# Aronszajn's intermediate Hamiltonians, which keep a few squares of a positive perturbation: one O–H σ bond and two lone pairs of [O=CHO···H···SH]⁻ with H1 0.98 Å from O2 and 2.62 Å from S

The reacting complex [O=CHO···H···SH]⁻, with H1 0.98 Å from O2 and 2.62 Å from S, in a straight line. It lies in the xy plane. We keep 6 electrons in 4 localized RHF/cc-pVDZ orbitals, and freeze the other 36. Filled in the mean field: 1 = σ(H1–O2), 2 = pz(O2), 3 = p(S). Empty: 4 = σ*(H1–O2). The exchange integrals (pq|pq) listed below are rounded up, to keep the repulsion positive.

H = Σ h_pq E_pq + ½ Σ (pq|rs) (E_pq E_rs − δ_qr E_ps), where E_pq = a†_p↑ a_q↑ + a†_p↓ a_q↓. It is defined by these rounded integrals, in units of 5 millihartree, with h_pq = h_qp and (pq|rs) = (qp|rs) = (rs|pq). Any others are zero.
h11 = −662, h22 = −531, h33 = −245, h44 = −389, h13 = −3, h14 = 65, h34 = 32
(11|11) = 175, (11|22) = 127, (11|33) = 38, (11|44) = 138, (22|22) = 141, (22|33) = 31, (22|44) = 101, (33|33) = 87, (33|44) = 46, (44|44) = 131
(12|12) = 12, (13|13) = 1, (14|14) = 33, (24|24) = 4, (34|34) = 4
(11|13) = 3, (11|14) = −21, (11|34) = −13, (22|13) = 3, (22|14) = −30, (22|34) = −9, (33|14) = 5, (33|34) = 8, (44|34) = −12
(12|24) = −5, (13|14) = −4

Proved bounds are rounded outwards, and the gaps between them come from the printed numbers. Means, estimates and other approximate numbers below are rounded one at a time, so a list of them can miss its exact total in the last digit, and one that shows as zero may just be small.

Let E be the lowest energy of 6 electrons in a singlet. The plan is to write H = B + V, where B's spectrum is known and V is positive, and then to keep just enough of V. We use the whole space to decide what to keep. But the proof needs V's action on only a few states, so it also works when there are infinitely many, provided that B has only finitely many levels, and no continuum, below E. Write n1 = E_11, T12 = E_12 + E_21 and so on.

## A trial state

H is small enough to diagonalize numerically, so we use the ground state and its energy to choose a short trial state, allowing up to nine configurations and 30 determinants in all. For an upper bound, mix these configurations, where |↑22↓⟩ means a†_1↑ a†_2↑ a†_2↓ a†_3↑ a†_3↓ a†_4↓ acting on the vacuum, and so on:
φ1 = |2220⟩
φ2 = |0222⟩
φ3 = |↑22↓⟩ − |↓22↑⟩
φ4 = |2202⟩
The determinant |2220⟩ has the energy −2·662 − 2·531 − 2·245 + 175 + 141 + 87 + 4·127 + 4·38 + 4·31 − 2·12 − 2·1 = −1715. By the Slater–Condon rules, the lower triangle of ⟨φi|H + 1715|φj⟩ is
φ1: 0
φ2: 33, 440
φ3: −2, 40, 476
φ4: 4, 1, 0, 364
Take ψ = 100 φ1 − 8 φ2 + φ3 − φ4. Then ⟨ψ|H + 1715|ψ⟩ = −25624 and ⟨ψ|ψ⟩ = 10067, so E ≤ −1715 − 25624/10067 ≤ −1717.54.

## Choosing the solvable part

Taking V to be the whole repulsion would leave a lowest energy of about −3178, which is far too low. So put only the repulsion of the density's fluctuation into V. That is ½ Σ (pq|rs) δE_pq δE_rs, with each δE measured from its mean in φ1, and an exact Cholesky factorization shows that it is a sum of squares. What it leaves of H is
−1590 − 92.5 n1 − 11.5 n2 + 21 n3 + 95 n4 + 7.5 T13 − 14 T14 + 8 T34
Squaring a_p ± a_q and its adjoint bounds each ±T_pq by n_p + n_q, by 4 − n_p − n_q, and so by 2. Use the first if φ1 has fewer than two electrons in p and q, the second if it has more, and otherwise 2. Putting those squares into V too leaves
B = −1664 − 85 n1 − 11.5 n2 + 28.5 n3 + 95 n4

From here on, measure energies from −1715, so that the upper bound from ψ is −2.54. With the occupations written in a row, the lowest of B's 10 singlet levels are
−85 for 2220, −18.5 for 2211, 21.5 for 2121, 48 for 2202, 88 for 2112
Each square that we keep will have rank one, so adding it to B can lift only one level past a given energy. So a tight bound needs a square for each level of B below E. If no level lies between E and the energy of ψ, that is two squares.

## Keeping one square

Since V = H − B is positive, the Cauchy–Schwarz inequality gives V ≥ V|ψ⟩⟨ψ|V/⟨ψ|V|ψ⟩. More generally, for several states u,
V ≥ Σ V|u_j⟩ (S⁻¹)_jk ⟨u_k|V, with S_jk = ⟨u_j|V|u_k⟩,
because the difference is (1 − R)† V (1 − R), for R = Σ |u_j⟩ (S⁻¹)_jk ⟨u_k|V. Call B plus the right-hand side H′. It acts on each u just as H does, so it is best to start with a good trial state.
For the normalized ψ, V has a mean of about 80.1, and Vψ has a length of about 84.5, with 94% of its weight on 2220 and 5.7% on 0222, leaving out any smaller parts.

The lowest levels of H′ are now about −18.50, −2.63 and 21.50. In its lowest state, the part of V that has been left out has a mean of about 141.47.

## The second square

Let w be the lowest state of H′, normalized, and V′ the part of V that is left out. Adding a state χ to the u raises the energy of w by ⟨χ|V′|w⟩²/⟨χ|V′|χ⟩, but the lowest level can't rise past the present second one. For each new square, we evaluate that formula for every configuration of up to six determinants that the u don't already span. The leading candidates are those in the top three, either by that formula or by their weight in w. Here are the leading candidates out of 10 configurations, with computed values.

|2220⟩: weight 0.000 in w, raises its energy by 0.07, new lowest level −18.46
|22↑↓⟩ − |22↓↑⟩: weight 1.000 in w, raises its energy by 141.47, new lowest level −2.64
|2202⟩: weight 0.000 in w, raises its energy by 2.53, new lowest level −18.07
|↑22↓⟩ − |↓22↑⟩: weight 0.000 in w, raises its energy by 0.25, new lowest level −18.39
|0222⟩: weight 0.000 in w, raises its energy by 0.21, new lowest level −18.37

Take χ1 = |22↑↓⟩ − |22↓↑⟩. For the normalized χ1, V has a mean of about 141.5, and Vχ1 has a length of about 144.7, with 96% of its weight on 2211 and 3.8% on 2202, leaving out any smaller parts.

The lowest levels of H′ are now about −2.64, 21.50 and 43.57. In its lowest state, the part of V that has been left out has a mean of about 0.13.
The lowest level is now within about 12% of the upper bound, which is our rule for stopping.

## Proving the bound

Completing squares in two different orders shows that the number of levels of H′ below L is the number of levels of B below L, less the number of negative eigenvalues of the Weinstein–Aronszajn matrix
W_jk = S_jk + ⟨u_j|V (B − L)⁻¹ V|u_k⟩.
Take L = −2.64, which has two levels of B below it. With the states as written, and not normalized, the lower triangle of W is about
ψ: −57.0
χ1: 295, −2209
Gaussian elimination in exact arithmetic, on the unrounded matrix, gives pivots of about −57 and −681, of which two are negative. So H′ has no level below L, and E ≥ −1715 − 2.64 = −1717.64.

## Result

So −1717.64 ≤ E ≤ −1717.54 is proved for this Hamiltonian. The window is 0.10 wide (about 0.50 millihartree), against the 2.54 by which the upper bound lies below the mean-field determinant. Diagonalizing in floating point gives E ≈ −1717.59, which isn't part of the proof.

# The same method for 6 electrons in 4 orbitals of [O=CHO···H···SH]⁻ with H1 1.09 Å from O2 and 1.72 Å from S

The reacting complex [O=CHO···H···SH]⁻, with H1 1.09 Å from O2 and 1.72 Å from S, in a straight line. We keep 6 electrons in 4 localized RHF/cc-pVDZ orbitals, and freeze the other 36. Filled in the mean field: 1 = σ(H1–O2), 2 = p(O2), 3 = σ(H1–S). Empty: 4 = σ*(O2–H1–S). The exchange integrals (pq|pq) listed below are rounded up, to keep the repulsion positive.

H = Σ h_pq E_pq + ½ Σ (pq|rs) (E_pq E_rs − δ_qr E_ps), where E_pq = a†_p↑ a_q↑ + a†_p↓ a_q↓. It is defined by these rounded integrals, in units of 5 millihartree, with h_pq = h_qp and (pq|rs) = (qp|rs) = (rs|pq). Any others are zero.
h11 = −676, h22 = −543, h33 = −382, h44 = −398, h13 = −21, h14 = −53, h34 = 63
(11|11) = 171, (11|22) = 126, (11|33) = 63, (11|44) = 126, (22|22) = 137, (22|33) = 47, (22|44) = 91, (33|33) = 108, (33|44) = 83, (44|44) = 125
(12|12) = 12, (13|13) = 3, (14|14) = 29, (23|23) = 1, (24|24) = 4, (34|34) = 14
(11|13) = −1, (11|14) = 24, (11|34) = −23, (22|13) = −4, (22|14) = 28, (22|34) = −15, (33|13) = 3, (33|14) = −12, (33|34) = 6, (44|13) = 5, (44|14) = −4, (44|34) = −19
(12|23) = −1, (12|24) = 5, (13|14) = −7, (13|34) = −3, (14|34) = 1, (23|24) = −1

Let E be the lowest energy of 6 electrons in a singlet.

## A trial state

H is small enough to diagonalize numerically, so we use the ground state and its energy to choose a short trial state, allowing up to nine configurations and 30 determinants in all. For an upper bound, mix these configurations, where |↑22↓⟩ means a†_1↑ a†_2↑ a†_2↓ a†_3↑ a†_3↓ a†_4↓ acting on the vacuum, and so on:
φ1 = |2220⟩
φ2 = |0222⟩
φ3 = |2202⟩
φ4 = |↑22↓⟩ − |↓22↑⟩
The determinant |2220⟩ has the energy −2·676 − 2·543 − 2·382 + 171 + 137 + 108 + 4·126 + 4·63 + 4·47 − 2·12 − 2·3 − 2·1 = −1874. By the Slater–Condon rules, the lower triangle of ⟨φi|H + 1874|φj⟩ is
φ1: 0
φ2: 29, 444
φ3: 14, 3, 355
φ4: 2, −54, 6, 458
Take ψ = 100 φ1 − 7 φ2 − 4 φ3 − φ4. Then ⟨ψ|H + 1874|ψ⟩ = −24846 and ⟨ψ|ψ⟩ = 10067, so E ≤ −1874 − 24846/10067 ≤ −1876.46.

## Choosing the solvable part

Taking V to be the whole repulsion would leave a lowest energy of about −3360, which is far too low. So put only the repulsion of the density's fluctuation into V. That is ½ Σ (pq|rs) δE_pq δE_rs, with each δE measured from its mean in φ1, and an exact Cholesky factorization shows that it is a sum of squares. What it leaves of H is
−1776 − 63.5 n1 − 9 n3 + 116 n4 − 26 T13 + 16 T14 + 9.5 T34
Squaring a_p ± a_q and its adjoint bounds each ±T_pq by n_p + n_q, by 4 − n_p − n_q, and so by 2. Use the first if φ1 has fewer than two electrons in p and q, the second if it has more, and otherwise 2. Putting those squares into V too leaves
B = −1931 − 37.5 n1 + 17 n3 + 116 n4

From here on, measure energies from −1874, so that the upper bound from ψ is −2.46. With the occupations written in a row, the lowest of B's 10 singlet levels are
−98 for 2220, 1 for 2211, 18 for 2121, 55.5 for 1221
Each square that we keep will have rank one, so adding it to B can lift only one level past a given energy. So a tight bound needs a square for each level of B below E. If no level lies between E and the energy of ψ, that is one square.

## Keeping one square

For the normalized ψ, V has a mean of about 93.7, and Vψ has a length of about 96.1, with 98% of its weight on 2220 and 1.8% on 0222, leaving out any smaller parts.

The lowest levels of H′ are now about −3.29, 1.74 and 18.00. In its lowest state, the part of V that has been left out has a mean of about 22.43.

## The second square

Here are the leading candidates out of 10 configurations, with computed values.

|2220⟩: weight 0.854 in w, raises its energy by 0.08, new lowest level −3.26
|22↑↓⟩ − |22↓↑⟩: weight 0.141 in w, raises its energy by 22.27, new lowest level −2.60
|2202⟩: weight 0.001 in w, raises its energy by 0.81, new lowest level −3.10
|↑22↓⟩ − |↓22↑⟩: weight 0.001 in w, raises its energy by 0.62, new lowest level −3.15
|0222⟩: weight 0.003 in w, raises its energy by 0.01, new lowest level −3.29

Take χ1 = |22↑↓⟩ − |22↓↑⟩. For the normalized χ1, V has a mean of about 157.0, and Vχ1 has a length of about 163.0, with 93% of its weight on 2211, 4.3% on 2202 and 2.0% on 1221, leaving out any smaller parts.

The lowest levels of H′ are now about −2.60, 18.00 and 53.66. In its lowest state, the part of V that has been left out has a mean of about 0.17.
The lowest level is now within about 12% of the upper bound, which is our rule for stopping.

## Proving the bound

Take L = −2.6, which has one level of B below it. With the states as written, and not normalized, the lower triangle of W is about
ψ: 8374.2
χ1: 10855, 14051
Gaussian elimination in exact arithmetic, on the unrounded matrix, gives pivots of about 8374 and −20, of which one is negative. So H′ has no level below L, and E ≥ −1874 − 2.6 = −1876.6.

## Result

So −1876.60 ≤ E ≤ −1876.46 is proved for this Hamiltonian. The window is 0.14 wide (about 0.70 millihartree), against the 2.46 by which the upper bound lies below the mean-field determinant. Diagonalizing in floating point gives E ≈ −1876.53, which isn't part of the proof.

# The same method for 6 electrons in 4 orbitals of [O=CHO···H···SH]⁻ with H1 1.20 Å from O2 and 1.56 Å from S

The reacting complex [O=CHO···H···SH]⁻, with H1 1.20 Å from O2 and 1.56 Å from S, in a straight line. We keep 6 electrons in 4 localized RHF/cc-pVDZ orbitals, and freeze the other 36. Filled in the mean field: 1 = σ(H1–O2), 2 = p(O2), 3 = σ(H1–S). Empty: 4 = σ*(O2–H1–S). The exchange integrals (pq|pq) listed below are rounded up, to keep the repulsion positive.

H = Σ h_pq E_pq + ½ Σ (pq|rs) (E_pq E_rs − δ_qr E_ps), where E_pq = a†_p↑ a_q↑ + a†_p↓ a_q↓. It is defined by these rounded integrals, in units of 5 millihartree, with h_pq = h_qp and (pq|rs) = (qp|rs) = (rs|pq). Any others are zero.
h11 = −654, h22 = −536, h33 = −411, h44 = −382, h13 = −32, h14 = −53, h34 = 67
(11|11) = 167, (11|22) = 125, (11|33) = 66, (11|44) = 114, (22|22) = 135, (22|33) = 49, (22|44) = 82, (33|33) = 114, (33|44) = 93, (44|44) = 120
(12|12) = 11, (13|13) = 3, (14|14) = 25, (24|24) = 3, (34|34) = 18
(11|13) = 1, (11|14) = 26, (11|34) = −23, (22|13) = −2, (22|14) = 27, (22|34) = −15, (33|13) = 4, (33|14) = −14, (33|34) = 3, (44|13) = 7, (44|14) = −6, (44|34) = −20
(12|24) = 4, (13|14) = −6, (13|34) = −5, (14|34) = 2

Let E be the lowest energy of 6 electrons in a singlet.

## A trial state

H is small enough to diagonalize numerically, so we use the ground state and its energy to choose a short trial state, allowing up to nine configurations and 30 determinants in all. For an upper bound, mix these configurations, where |2220⟩ means a†_1↑ a†_1↓ a†_2↑ a†_2↓ a†_3↑ a†_3↓ acting on the vacuum, and so on:
φ1 = |2220⟩
φ2 = |0222⟩
φ3 = |2202⟩
The determinant |2220⟩ has the energy −2·654 − 2·536 − 2·411 + 167 + 135 + 114 + 4·125 + 4·66 + 4·49 − 2·11 − 2·3 = −1854. By the Slater–Condon rules, the lower triangle of ⟨φi|H + 1854|φj⟩ is
φ1: 0
φ2: 25, 419
φ3: 18, 3, 338
Take ψ = 100 φ1 − 6 φ2 − 5 φ3. Then ⟨ψ|H + 1854|ψ⟩ = −24286 and ⟨ψ|ψ⟩ = 10061, so E ≤ −1854 − 24286/10061 ≤ −1856.41.

## Choosing the solvable part

Taking V to be the whole repulsion would leave a lowest energy of about −3332, which is far too low. So put only the repulsion of the density's fluctuation into V. That is ½ Σ (pq|rs) δE_pq δE_rs, with each δE measured from its mean in φ1, and an exact Cholesky factorization shows that it is a sum of squares. What it leaves of H is
−1792 − 41 n1 + 7.5 n2 − 20.5 n3 + 113 n4 − 29.5 T13 + 15.5 T14 + 8.5 T34
Squaring a_p ± a_q and its adjoint bounds each ±T_pq by n_p + n_q, by 4 − n_p − n_q, and so by 2. Use the first if φ1 has fewer than two electrons in p and q, the second if it has more, and otherwise 2. Putting those squares into V too leaves
B = −1958 − 11.5 n1 + 7.5 n2 + 9 n3 + 113 n4

From here on, measure energies from −1854, so that the upper bound from ψ is −2.41. With the occupations written in a row, the lowest of B's 10 singlet levels are
−94 for 2220, 10 for 2211, 11.5 for 2121, 30.5 for 1221
Each square that we keep will have rank one, so adding it to B can lift only one level past a given energy. So a tight bound needs a square for each level of B below E. If no level lies between E and the energy of ψ, that is one square.

## Keeping one square

For the normalized ψ, V has a mean of about 90.2, and Vψ has a length of about 92.1, with 98% of its weight on 2220, leaving out any smaller parts.

The lowest levels of H′ are now about −2.73, 10.11 and 11.50. In its lowest state, the part of V that has been left out has a mean of about 2.40.

## The second square

Here are the leading candidates out of 10 configurations, with computed values.

|2220⟩: weight 0.981 in w, raises its energy by 0.04, new lowest level −2.72
|22↑↓⟩ − |22↓↑⟩: weight 0.007 in w, raises its energy by 1.46, new lowest level −2.62
|2022⟩: weight 0.000 in w, raises its energy by 0.07, new lowest level −2.71
|↑22↓⟩ − |↓22↑⟩: weight 0.005 in w, raises its energy by 1.24, new lowest level −2.54

Take χ1 = |↑22↓⟩ − |↓22↑⟩. For the normalized χ1, V has a mean of about 174.5, and Vχ1 has a length of about 182.9, with 91% of its weight on 1221, 6.1% on 0222 and 2.3% on 2211, leaving out any smaller parts.

The lowest levels of H′ are now about −2.54, 10.51 and 11.50. In its lowest state, the part of V that has been left out has a mean of about 0.62.
The lowest level is now within about 12% of the upper bound, which is our rule for stopping.

## Proving the bound

Take L = −2.55, which has one level of B below it. With the states as written, and not normalized, the lower triangle of W is about
ψ: 1852.5
χ1: 2120.5, 2345.2
Gaussian elimination in exact arithmetic, on the unrounded matrix, gives pivots of about 1852 and −82, of which one is negative. So H′ has no level below L, and E ≥ −1854 − 2.55 = −1856.55.

## Result

So −1856.55 ≤ E ≤ −1856.41 is proved for this Hamiltonian. The window is 0.14 wide (about 0.70 millihartree), against the 2.41 by which the upper bound lies below the mean-field determinant. Diagonalizing in floating point gives E ≈ −1856.46, which isn't part of the proof.

# The same method for 4 electrons in 5 orbitals of the molecule C₂H₇B (SMILES BCC)

The molecule C₂H₇B (SMILES BCC, with its heavy atoms numbered from the left). Bond lengths in Å: B–C2 1.57; B–H5 1.17. We keep 4 electrons in 5 localized RHF/6-31G orbitals, and freeze the other 20. Filled in the mean field: 1 = σ(B–C2), 2 = σ(B–H5). Empty: 3 = p(B), 4 = σ*(B–C2), 5 = σ*(B–H5). The exchange integrals (pq|pq) listed below are rounded up, to keep the repulsion positive.

H = Σ h_pq E_pq + ½ Σ (pq|rs) (E_pq E_rs − δ_qr E_ps), where E_pq = a†_p↑ a_q↑ + a†_p↓ a_q↓. It is defined by these rounded integrals, in units of 5 millihartree, with h_pq = h_qp and (pq|rs) = (qp|rs) = (rs|pq). Any others are zero.
h11 = −392, h22 = −371, h33 = −283, h44 = −216, h55 = −211, h12 = −18, h14 = −15, h15 = −7, h24 = −10, h25 = −14, h45 = −10
(11|11) = 132, (11|22) = 67, (11|33) = 82, (11|44) = 116, (11|55) = 73, (22|22) = 126, (22|33) = 82, (22|44) = 71, (22|55) = 119, (33|33) = 96, (33|44) = 83, (33|55) = 84, (44|44) = 111, (44|55) = 76, (55|55) = 120
(12|12) = 2, (13|13) = 5, (14|14) = 27, (15|15) = 4, (23|23) = 7, (24|24) = 4, (25|25) = 29, (34|34) = 7, (35|35) = 6, (45|45) = 5
(11|12) = 1, (11|14) = −10, (11|15) = −1, (11|24) = 6, (11|25) = 14, (11|45) = 2, (22|12) = 2, (22|14) = 14, (22|15) = 5, (22|25) = −11, (22|45) = 4, (33|12) = 2, (33|14) = 14, (33|15) = 1, (33|24) = 1, (33|25) = 15, (44|12) = 1, (44|14) = −7, (44|15) = −1, (44|24) = 4, (44|25) = 14, (44|45) = 1, (55|12) = 1, (55|14) = 15, (55|15) = 3, (55|24) = −1, (55|25) = −11, (55|45) = 2
(12|14) = 2, (12|15) = 2, (12|24) = 2, (12|25) = 1, (12|45) = 2, (13|23) = 3, (13|34) = 5, (13|35) = 3, (14|15) = 1, (14|24) = −1, (14|25) = 4, (14|45) = −1, (15|24) = 2, (15|25) = −1, (15|45) = 3, (23|34) = 3, (23|35) = 6, (24|25) = 2, (24|45) = 3, (25|45) = −2, (34|35) = 3

Let E be the lowest energy of 4 electrons in a singlet.

## A trial state

H is small enough to diagonalize numerically, so we use the ground state and its energy to choose a short trial state, allowing up to nine configurations and 30 determinants in all. For an upper bound, mix these configurations, where |↑↓200⟩ means a†_1↑ a†_2↓ a†_3↑ a†_3↓ acting on the vacuum, and so on:
φ1 = |22000⟩
φ2 = |20002⟩
φ3 = |02020⟩
φ4 = |20200⟩
φ5 = |↑↓0↑↓⟩ − |↑↓0↓↑⟩ − |↓↑0↑↓⟩ + |↓↑0↓↑⟩
φ6 = |02200⟩
φ7 = |↑↓200⟩ − |↓↑200⟩
φ8 = |00022⟩
φ9 = |↑↓002⟩ − |↓↑002⟩
The determinant |22000⟩ has the energy −2·392 − 2·371 + 132 + 126 + 4·67 − 2·2 = −1004. By the Slater–Condon rules, the lower triangle of ⟨φi|H + 1004|φj⟩ is
φ1: 0
φ2: 29, 334
φ3: 27, 0, 343
φ4: 7, 6, 0, 200
φ5: −12, 0, 0, 0, 1244
φ6: 5, 0, 7, 2, 0, 232
φ7: −6, 0, 0, −32, 12, −30, 312
φ8: 0, 27, 29, 0, −12, 0, 0, 675
φ9: 2, −28, 0, 0, −14, 0, 12, −2, 718
Take ψ = 200 φ1 − 17 φ2 − 16 φ3 − 6 φ4 + 2 φ5 − 3 φ6 + 3 φ7 + φ8 − φ9. Then ⟨ψ|H + 1004|ψ⟩ = −206655 and ⟨ψ|ψ⟩ = 40627, so E ≤ −1004 − 206655/40627 ≤ −1009.08.

## Choosing the solvable part

Taking V to be the whole repulsion would leave a lowest energy of about −1532, which is far too low. So put only the repulsion of the density's fluctuation into V. That is ½ Σ (pq|rs) δE_pq δE_rs, with each δE measured from its mean in φ1, and an exact Cholesky factorization shows that it is a sum of squares. What it leaves of H is
−784 − 79 n1 − 69 n2 − 15.5 n3 + 81 n4 + 91 n5 − 14 T12 − 3.5 T14 − 1.5 T15 − 1.5 T24 − 2.5 T25 − 2.5 T45
Squaring a_p ± a_q and its adjoint bounds each ±T_pq by n_p + n_q, by 4 − n_p − n_q, and so by 2. Use the first if φ1 has fewer than two electrons in p and q, the second if it has more, and otherwise 2. Putting those squares into V too leaves
B = −858 − 65 n1 − 55 n2 − 15.5 n3 + 78.5 n4 + 88.5 n5

From here on, measure energies from −1004, so that the upper bound from ψ is −5.08. With the occupations written in a row, the lowest of B's 50 singlet levels are
−94 for 22000, −54.5 for 21100, −44.5 for 12100, −15 for 20200, −5 for 11200, 5 for 02200, 39.5 for 21010
Each square that we keep will have rank one, so adding it to B can lift only one level past a given energy. So a tight bound needs a square for each level of B below E. If no level lies between E and the energy of ψ, that is four squares.

## Keeping one square

For the normalized ψ, V has a mean of about 84.8, and Vψ has a length of about 91.5, with 93% of its weight on 22000, 3.4% on 20002 and 2.7% on 02020, leaving out any smaller parts.

The lowest levels of H′ are now about −54.50, −44.50 and −15.02. In its lowest state, the part of V that has been left out has a mean of about 132.50.

## The second square

Here are the leading candidates out of 50 configurations, with computed values.

|22000⟩: weight 0.000 in w, raises its energy by 0.00, new lowest level −54.50
|2↑↓00⟩ − |2↓↑00⟩: weight 1.000 in w, raises its energy by 132.50, new lowest level −44.72
|2↑0↓0⟩ − |2↓0↑0⟩: weight 0.000 in w, raises its energy by 0.00, new lowest level −54.50
|20↑0↓⟩ − |20↓0↑⟩: weight 0.000 in w, raises its energy by 6.81, new lowest level −51.37
|0↑↓20⟩ − |0↓↑20⟩: weight 0.000 in w, raises its energy by 3.99, new lowest level −52.10

Take χ1 = |2↑↓00⟩ − |2↓↑00⟩. For the normalized χ1, V has a mean of about 132.5, and Vχ1 has a length of about 140.9, with 88% of its weight on 21100, 5.5% on 20101, 3.7% on 01120 and 1.8% on 12100, leaving out any smaller parts.

The lowest levels of H′ are now about −44.72, −15.02 and −5.51. In its lowest state, the part of V that has been left out has a mean of about 127.61.

## The third square

|20↑0↓⟩ − |20↓0↑⟩: weight 0.000 in w, raises its energy by 0.18, new lowest level −44.64
|↑2↓00⟩ − |↓2↑00⟩: weight 0.976 in w, raises its energy by 127.61, new lowest level −15.02
|↑0↓02⟩ − |↓0↑02⟩: weight 0.000 in w, raises its energy by 4.64, new lowest level −41.89
|02↑↓0⟩ − |02↓↑0⟩: weight 0.000 in w, raises its energy by 5.12, new lowest level −42.47
|0↑↓20⟩ − |0↓↑20⟩: weight 0.000 in w, raises its energy by 0.04, new lowest level −44.69

Take χ2 = |↑2↓00⟩ − |↓2↑00⟩. For the normalized χ2, V has a mean of about 133.5, and Vχ2 has a length of about 141.8, with 89% of its weight on 12100, 4.5% on 02110, 4.2% on 10102 and 1.8% on 21100, leaving out any smaller parts.

The lowest levels of H′ are now about −15.02, −5.51 and −4.91. In its lowest state, the part of V that has been left out has a mean of about 215.20.

## The fourth square

|22000⟩: weight 0.002 in w, raises its energy by 24.62, new lowest level −9.25
|20200⟩: weight 0.998 in w, raises its energy by 215.20, new lowest level −5.52
|20002⟩: weight 0.000 in w, raises its energy by 0.28, new lowest level −14.86
|↑↓200⟩ − |↓↑200⟩: weight 0.000 in w, raises its energy by 3.27, new lowest level −14.83

Take χ3 = |20200⟩. For the normalized χ3, V has a mean of about 215.0, and Vχ3 has a length of about 218.9, with 96% of its weight on 20200 and 1.5% on 00220, leaving out any smaller parts.

The lowest levels of H′ are now about −5.52, −5.02 and 5.03. In its lowest state, the part of V that has been left out has a mean of about 31.37.
The lowest level is now within about 12% of the upper bound, which is our rule for stopping.

## Proving the bound

Take L = −5.52, which has four levels of B below it. With the states as written, and not normalized, the lower triangle of W is about
ψ: −516
χ1: 0, −439
χ2: 0, −198, −635
χ3: −1067, 0, 0, −3670
Gaussian elimination in exact arithmetic, on the unrounded matrix, gives pivots of about −516, −439, −546 and −1465, of which four are negative. So H′ has no level below L, and E ≥ −1004 − 5.52 = −1009.52.

## Result

So −1009.52 ≤ E ≤ −1009.08 is proved for this Hamiltonian. The window is 0.44 wide (about 2.2 millihartree), against the 5.08 by which the upper bound lies below the mean-field determinant. Diagonalizing in floating point gives E ≈ −1009.23, which isn't part of the proof.